Weighted cluster bounds for the extended Hubbard model on a two-dimensional net with pentagons, 8-rings and three sites per cell at n = 1

Spin-½ electrons move on an infinite two-dimensional lattice with sites A, B and C in each cell. Each cell's bonds, with the far end's cell offset in brackets, are of four types:
  α: A–B, A–C(1,1)
  β: B–C
  γ: A–A(1,0)
  δ: C–B(1,1)
Coordination numbers are 4 for A, and 3 for B and C.

  H = Σ_bonds [−t T_ij + V q_i q_j] + Σ_sites (U/2) q_i²,

with T_ij = Σ_σ (c†_iσ c_jσ + h.c.) and q_i = n_i − 1. Here t = 1, V = 1 and U = 1. There is n = 1 electron per site, and e is the ground-state energy per site. How well do clusters of 2 to 8 sites bound e from below?

Bounds are rounded outwards (lower ones down, upper ones up), and levels are rounded down unless marked “about”. Unless stated otherwise, gaps and percentages come from the printed numbers.

Single bonds. Sharing each site's terms equally among its bonds writes H as a sum of two-site operators h.
  α, 2 per cell (1 = A, 2 = B): h = −T_12 + q_1 q_2 + 0.125 q_1² + (1/6) q_2². With N = 0 to 4 electrons the lowest levels are 31/24, 7/48 − (1/48)√2305 ≥ −0.8544, −2.3853, 7/48 − (1/48)√2305 ≥ −0.8544 and 31/24.
  β, 1 per cell (1 = B, 2 = C): h = −T_12 + q_1 q_2 + (1/6)(q_1² + q_2²). The levels are 4/3, −5/6, −1/3 − (1/3)√37 ≥ −2.3610, −5/6 and 4/3.
  γ, 1 per cell (1 = A, 2 = A): h = −T_12 + q_1 q_2 + 0.125(q_1² + q_2²). The levels are 1.25, −0.875, −0.375 − 0.125√265 ≥ −2.4099, −0.875 and 1.25.
  δ, 1 per cell (1 = C, 2 = B): the same h as β.
The minima add, so e ≥ [2 × (−2.3853) − 2.361 − 2.4099 − 2.361]/3 = −3.9675.

Upper bounds come from trial states. Uncorrelated sites, filled at random so as to minimize just the on-site terms, have energy 0. A Hartree–Fock state in a doubled cell (densities that differ by up to 1.06 on equivalent sites) gives e ≤ −1.5166. Separate strips holding 9/10 of the bonds, in matrix-product states of bond dimension 50, give e ≤ −1.3788. A gap is the distance from a lower bound to −1.5166, relative to the energy 1.5166 gained over the uncorrelated sites.

Anderson's clusters. Averaging a ground state over the lattice's symmetries keeps its energy and gives equivalent terms equal means. The equivalent sites are B ~ C. So if a cluster operator h has the same total coefficient, for each type of term, as one cell of H − μ Σ q_i, then 3e = ⟨h⟩, which is at least the lowest level λ of h over all sectors of particle number and Sᶻ. Each bound has its own best μ, and a cluster's means refer to a mixture of the lowest states of h with the right density. Several clusters (I, II, …) may share h, and then their λ add. In equal sharing, each of them counts once for every symmetric copy that it has per cell. The table gives the lower bound on e when each total is shared equally, and when the shares are optimized. Sites are named by position, so B10 is site B of cell (1,0).
row | sites | shape | bonds | largest sector | equal weights | optimized | gap | seconds
(a) | A00 B00 C00; B00 C00 B11; A00 B00 A10 | path; path; path | 1α 1β; 1β 1δ; 1α 1γ | 9 | −2.7221 | −2.6947 | 78% | 0.2
(b) | B00 C00 B11; A00 B00 A10 | path; path | 1β 1δ; 1α 1γ | 9 | −2.7538 | −2.7389 | 81% | 0.1
(c) | A00 B00 C00 B11; A00 B00 C00 A10 | path; path | 1α 1β 1δ; 1α 1β 1γ | 36 | −2.9100 | −2.6932 | 78% | 0.3
(d) | A00 B11 C11 B22; A00 B00 A10 C11 | star; star | 1α 1β 1δ; 2α 1γ | 36 | −2.2135 | −2.1719 | 43% | 0.2
(e) | A00 B00 C00 A10 B11 | path | 1α 1β 1γ 1δ | 100 | −2.5704 | −2.5646 | 69% | 0.1
(f) | A00 A10 B11 C11 B22 | tree | 1α 1β 1γ 1δ | 100 | −2.2816 | −2.2766 | 50% | 0.1
(g) | A00 B00 C00 A10 B11 C11 | 5-ring, one dangling site | 2α 2β 1γ 1δ | 400 | −2.1288 | −2.1133 | 39% | 0.5
(h) | A00 B00 A10 B11 C11 B22 | tree | 2α 1β 1γ 1δ | 400 | −2.2077 | −2.1272 | 40% | 0.5
(i) | A00 B00 C00 A10 A11 B11 C11 | 5-ring, two dangling sites | 3α 2β 1γ 1δ | 1225 | −2.1350 | −2.0546 | 35% | 2
(j) | A00 A10 B10 A20 B21 C21 B32 | tree | 2α 1β 2γ 1δ | 1225 | −2.0863 | −1.9735 | 30% | 1
(k) | A00 A01 A11 B11 C11 A22 B22 C22 | 5-ring, three dangling sites | 4α 2β 1γ 1δ | 4900 | −2.0970 | −2.0408 | 35% | 9
(l) | A00 A10 B10 C10 A20 B21 C21 B32 | 5-ring, three dangling sites | 2α 2β 2γ 2δ | 4900 | −1.9401 | −1.8936 | 25% | 8
With equal weights (c), (e), (f), (i) and (k) each lose to some smaller cluster. At equal size, optimized (j) beats (i) despite having fewer bonds.

Number the sites as listed, from 1. Row (b) has bonds β 12, δ 23 in I and α 12, γ 13 in II. Its optimized weights, at μ = 0, round to
  h on I = −T_12 − T_23 + 0.31 q_1² + 0.02 q_2² + 0.31 q_3² + q_1 q_2 + q_2 q_3.
  h on II = −2 T_12 − T_13 + 0.28 q_1² + 0.22 q_3² + 0.36 q_2² + 2 q_1 q_2 + q_1 q_3.
With 0, 1, 2, … electrons the lowest levels are about 2.64, −0.48, −3.124, −3.124, −3.124, −0.48, 2.64 on I; 3.86, −1.18, −5.091, −5.094, −5.091, −1.18, 3.86 on II. The proved minima give e ≥ [−3.1245 − 5.0942]/3 ≥ −2.7396. A separate certificate, not shown, has less rounded coefficients, and its own minima over all particle numbers give −2.7389.

Row (d) has bonds α 13, β 23, δ 34 in I and α 12 14, γ 13 in II. Its optimized weights, at μ = 0, round to
  h on I = −0.75 T_13 − T_23 − T_34 + 0.24 q_1² + 0.4 q_2² − 0.24 q_3² + 0.4 q_4² + 0.7 q_1 q_3 + q_2 q_3 + q_3 q_4.
  h on II = −1.25(T_12 + T_14)/2 − T_13 − 0.21 q_1² + 0.47 q_3² + 0.44(q_2² + q_4²)/2 + 1.3(q_1 q_2 + q_1 q_4)/2 + q_1 q_3.
The levels are about 3.50, −0.09, −3.542, −3.45, −3.546, −3.45, −3.542, −0.09, 3.50 on I; 3.00, −0.07, −2.972, −2.90, −2.972, −2.90, −2.972, −0.07, 3.00 on II. The proved minima give e ≥ [−3.5456 − 2.9724]/3 ≥ −2.1727. A separate certificate with less rounded coefficients gives −2.1719.

Row (g) has bonds α 12 16, β 23 56, γ 14, δ 35. Its optimized weights, at μ = −0.22, round to
  h = −2(T_12 + T_16)/2 − (T_23 + T_56)/2 − T_14 − T_35 + 0.26 q_1² + 0.24 q_4² + 0.55(q_2² + q_6²)/2 + 0.45(q_3² + q_5²)/2 + 2(q_1 q_2 + q_1 q_6)/2 + (q_2 q_3 + q_5 q_6)/2 + q_1 q_4 + q_3 q_5 + 0.36 q_1 − 0.14 q_4 + 0.44(q_2 + q_6)/2.
The levels are about 5.84, 1.73, −1.76, −4.34, −6.333, −6.335, −6.28, −6.344, −6.344, −4.25, −1.50, 2.49, 7.16. The proved minimum gives e ≥ −6.3443/3 ≥ −2.1148. A separate certificate with less rounded coefficients gives −2.1133.

Row (j) has bonds α 23 26, β 56, γ 12 24, δ 67. In its certificate, at μ = 0, h is the sum over rows of the coefficient times the average of the operators.
operators | equal share | mean at equal shares (uncertified) | optimized coefficient, rounded
T_ij on α bonds, total −2:
  T_23 | 1/2 | 1.27 | −0.67
  T_26 | 1/2 | 0.55 | −1.33
q_i² on A, total 0.5:
  q_1², q_4² | 2/3 | 0.94 | 0.47
  q_2² | 1/3 | 0.69 | 0.03
q_i² on B and C, total 1:
  q_3² | 1/4 | 0.77 | 0.02
  q_5² | 1/4 | 0.79 | 0.37
  q_6² | 1/4 | 0.65 | 0.24
  q_7² | 1/4 | 0.79 | 0.37
q_i q_j on α bonds, total 2:
  q_2 q_3 | 1/2 | −0.63 | −0.02
  q_2 q_6 | 1/2 | −0.37 | 2.02
The terms that leave no choice add −T_56 − (T_12 + T_24)/2 − T_67 + q_5 q_6 + (q_1 q_2 + q_2 q_4)/2 + q_6 q_7.
The levels are about 6.50, 0.99, −3.64, −4.69, −5.60, −5.82, −5.919, −5.923, −5.919, −5.82, −5.60, −4.69, −3.64, 0.99, 6.50. The proved minimum gives e ≥ −5.9229/3 = −1.9743. A separate certificate with less rounded coefficients gives −1.9735. Equal weights let ⟨T_23⟩ exceed ⟨T_26⟩ by 0.72, and the optimum brings both to about 0.91.

Reweighting (j) gains 0.1128, or 20% of its gap at equal weights. By the unrounded bounds of separate runs, reweighting only q_i q_j gives 54% of that gain, only T_ij gives 48%, only q_i² gives 21% and only q_i gives under 1%. Reweighting all but q_i q_j gives 86%, all but T_ij gives 75%, all but q_i² gives 85% and all but q_i gives over 99%.

The gap 0.4569 of (j) splits among the terms of H by the difference of their uncertified means:
term | coefficient per site | mean in the bound | in the best trial state | part of the gap
T_ij on α bonds | −2/3 | 0.9107 | 0.7359 | 0.1165
T_ij on β bonds | −1/3 | 1.0376 | 1.3564 | −0.1063
T_ij on γ bonds | −1/3 | 0.7837 | 0.7630 | 0.0069
T_ij on δ bonds | −1/3 | 1.0376 | 0.7530 | 0.0949
q_i² on A | 1/6 | 0.6630 | 0.6425 | −0.0034
q_i² on B and C | 1/3 | 0.6549 | 0.5321 | −0.0409
q_i q_j on α bonds | 2/3 | −0.4331 | −0.1953 | 0.1585
q_i q_j on β bonds | 1/3 | −0.4614 | −0.2930 | 0.0561
q_i q_j on γ bonds | 1/3 | −0.4378 | −0.3489 | 0.0296
q_i q_j on δ bonds | 1/3 | −0.4614 | −0.0267 | 0.1449
These approximate parts add up to 0.4568.

Result: −1.8936 ≤ e ≤ −1.5166, a gap of 25%. The lower bound comes from row (l), by a separate certificate that is not shown.